Weighted clusters for the spin-1/2 Heisenberg model on a modulated diamond lattice, J = (−1, 0.4, −0.6, 0.5)

Spins 1/2 sit on an infinite diamond lattice with a periodic pattern of couplings. Its 3D cell has six sites (A1, A2, B1, B2, C1, C2), and C2(1,0,−1) is C2 shifted by (1,0,−1) cells. Each cell's twelve bonds form four symmetry classes:
class 1, J₁ = −1: A1–A2 (making dimers)
class 2, J₂ = 0.4: B1–C1, B2–C2(1,0,−1) (making dimers)
class 3, J₃ = −0.6: A1–B1, A1–B1(1,0,0), A1–B1(0,1,0), A2–B2, A2–B2(0,1,0), A2–B2(−1,1,0) (making sheets)
class 4, J₄ = 0.5: C1–C2, C1–C2(1,0,0), C1–C2(0,1,0) (making sheets)
H = Σ J Sᵢ·Sⱼ counts each bond once, with ħ = 1. Bound the ground-state energy per site, e.

Bounds are rounded outwards (lower ones down, upper ones up), and a tiny safety margin can shift even round values. Gaps and percentages come from the printed numbers.

Let c₁, c₂, c₃, c₄ be the means of ⟨S·S⟩ over each class. Then e = −(1/6)c₁ + (2/15)c₂ − 0.6 c₃ + 0.25 c₄. Adding angular momenta shows −c₁ ≥ −1/4 on a bond, −c₃ ≥ −1/4 on a bond, c₂ + c₄ ≥ −1 on a two-arm star (C1, B1, C2) and c₂ + 2c₄ ≥ −5/4 on a three-arm star (C1, B1, C2, C2(1,0,0)). Multiplying by 1/6, 0.6, 1/60 and 7/60 and summing gives e ≥ −0.3542.

Any state bounds e from above. These repeat a unit along the given cell vectors, perhaps with commuting or disjoint gates on top, so that interval arithmetic can evaluate them on the infinite lattice.
optimized unit | repeated by | e ≤
twelve unentangled spins | (1,0,0) (0,1,0) (0,0,2) | −0.2875 + 10⁻⁶
twelve spins with 24 commuting gates exp(−iθSᶻSᶻ), one a bond, in local axes | (1,0,0) (0,1,0) (0,0,2) | −0.3132
one 12-site cluster | (1,0,0) (0,1,0) (0,0,2) | −0.3027
one 12-site cluster joined by three 4-site gates | (1,0,0) (0,1,0) (0,0,2) | −0.3093

For Anderson's cluster bound, spread one cell's total couplings, −1 for c₁, 0.8 for c₂, −3.6 for c₃ and 1.5 for c₄, over the matching terms in a cluster, to make an operator W. Averaged over its symmetry copies, ⟨W⟩ = 6e in the ground state, so e ≥ λ/6 for its lowest eigenvalue λ. The weights can be tuned, and other terms added with weights that cancel over equivalent places, since neither changes that average. These are six of 38 clusters tried with tuned weights, each the best trade-off of bound and simplicity in its size range, except V, picked as a weaker contrast:
I, a hexagon with one of its twelve neighbours: A1, B1, C1, C2(1,0,0), C1(1,0,0), B1(1,0,0), A2
II, a hexagon with three of its twelve neighbours: A1, B1, C1, C2(1,0,0), C1(1,0,0), B1(1,0,0), A2, C2(0,1,0), C2(1,1,0)
III, B1 with its four neighbours and six further sites: B1, C1, A1, A1(−1,0,0), A1(0,−1,0), A2, A2(−1,0,0), A2(0,−1,0), C2, C2(1,0,0), C2(0,1,0)
IV, a class-4 bond with its six neighbours and four further sites: C1, C2, B1, B2(−1,0,1), A1, A2(−1,−1,1), A2, A1(−1,−1,1), C1(−1,0,0), C1(0,−1,0), C2(1,0,0), C2(0,1,0)
V, C1 with three of its four neighbours and nine further sites: C1, C2, C2(1,0,0), C2(0,1,0), B2(0,0,1), B2(−1,0,1), B2(−1,1,1), A2(1,−1,1), A2(−1,1,1), A2(−1,−1,1), A1(1,−1,1), A1(−1,1,1), A1(−1,−1,1)
VI, B1 with its four neighbours and nine further sites: B1, C1, A1, A1(−1,0,0), A1(0,−1,0), A2, A2(−1,0,0), A2(0,−1,0), C2, C2(1,0,0), C2(0,1,0), B2(0,0,1), B2(−1,0,1), B2(−1,1,1)

The table has certified lower bounds on e, with the number of free weights in brackets. The gap is from a row's best bound to the best trial state's energy, relative to that energy's magnitude, 0.3132.
cluster | sites | bonds by class | equal weights | tuned weights | added pair terms | added four-site terms | gap | seconds
I | 7 | 1+2+2+2 | −0.3581 | none free | none free | none free | 14% | <0.1
II | 9 | 1+2+2+4 | −0.3391 | −0.3379 (1) | −0.3352 (6) | −0.3350 (45) | 7.0% | 0.7
III | 11 | 3+1+3+3 | −0.3268 | none free | −0.3268 (1) | none free | 4.3% | 0.2
IV | 12 | 2+2+2+5 | −0.3307 | −0.3280 (1) | −0.3269 (3) | −0.3269 (8) | 4.4% | 0.8
V | 13 | 3+3+3+3 | −0.3423 | none free | −0.3421 (1) | none free | 9.2% | 1
VI | 14 | 3+4+3+3 | −0.3454 | −0.3265 (1) | −0.3254 (3) | not run | 3.9% | 3
On VI, tuned weights close 59% of the gap from −0.3454 and added pair terms 3.4%. The 11 sites of III beat the 13 of V by 0.0153.

Number the sites of III from 1 to 11. Equal weights put −1/3 for c₁ on 3–6, 4–7, 5–8; 0.8 for c₂ on 1–2; −1.2 for c₃ on 1–3, 1–4, 1–5; 0.5 for c₄ on 2–9, 2–10, 2–11. For total Sᶻ = 5/2, 7/2, 9/2, 11/2, W's lowest levels are −1.9603, −1.9603, −1.9603, −0.5750, and no other sector goes below the least of them. Interval Cholesky factorization proves W ≥ −1.9604, so e ≥ −0.3268.

The best lower bound is the table's entry for VI with added pair terms, whose certificate isn't printed. So −0.3254 ≤ e ≤ −0.3132, which is 0.0257 to 0.0379 below the unentangled state's −0.2875. Quantum Monte Carlo on 1536 sites at temperature 1/40 gives an uncertified −0.3160 ± 0.0001, 77% of the way from the lower bound to the upper.
uncertified mean | optimum of cluster VI | best trial state | difference × coefficient in e
c₁ | 0.2491 | 0.2500 | −0.0002
c₂ | −0.3270 | −0.3229 | 0.0005
c₃ | 0.2441 | 0.2442 | −0.0001
c₄ | −0.3749 | −0.3283 | 0.0117
The last column adds up to 0.0119, which differs from cluster VI's gap of 0.0122 owing to rounding.

Reusing cluster III, without added terms, at other values of J₂ gives these bounds, beside its uncertified means:
J₂ | e ≥ | c₁ | c₂ | c₃ | c₄
−0.2 | −0.3081 | 0.25 | 0.20 | 0.25 | −0.41
0 | −0.2959 | 0.25 | 0.02 | 0.25 | −0.42
0.2 | −0.3078 | 0.25 | −0.23 | 0.25 | −0.41
0.6 | −0.3519 | 0.25 | −0.42 | 0.23 | −0.34
0.8 | −0.3821 | 0.25 | −0.48 | 0.22 | −0.31
1.2 | −0.4531 | 0.25 | −0.57 | 0.20 | −0.25
Used as a trial state at another J₂, the original ground state has energy e + ((1/3)c₂)(J₂ − 0.4), which can't be below that row's bound. Since e ≤ −0.3132, J₂ = 0.8 gives c₂ ≥ (−0.3821 + 0.3132)/(2/15) ≥ −0.517 and J₂ = 0 gives c₂ ≤ (−0.2959 + 0.3132)/(−2/15) ≤ −0.129.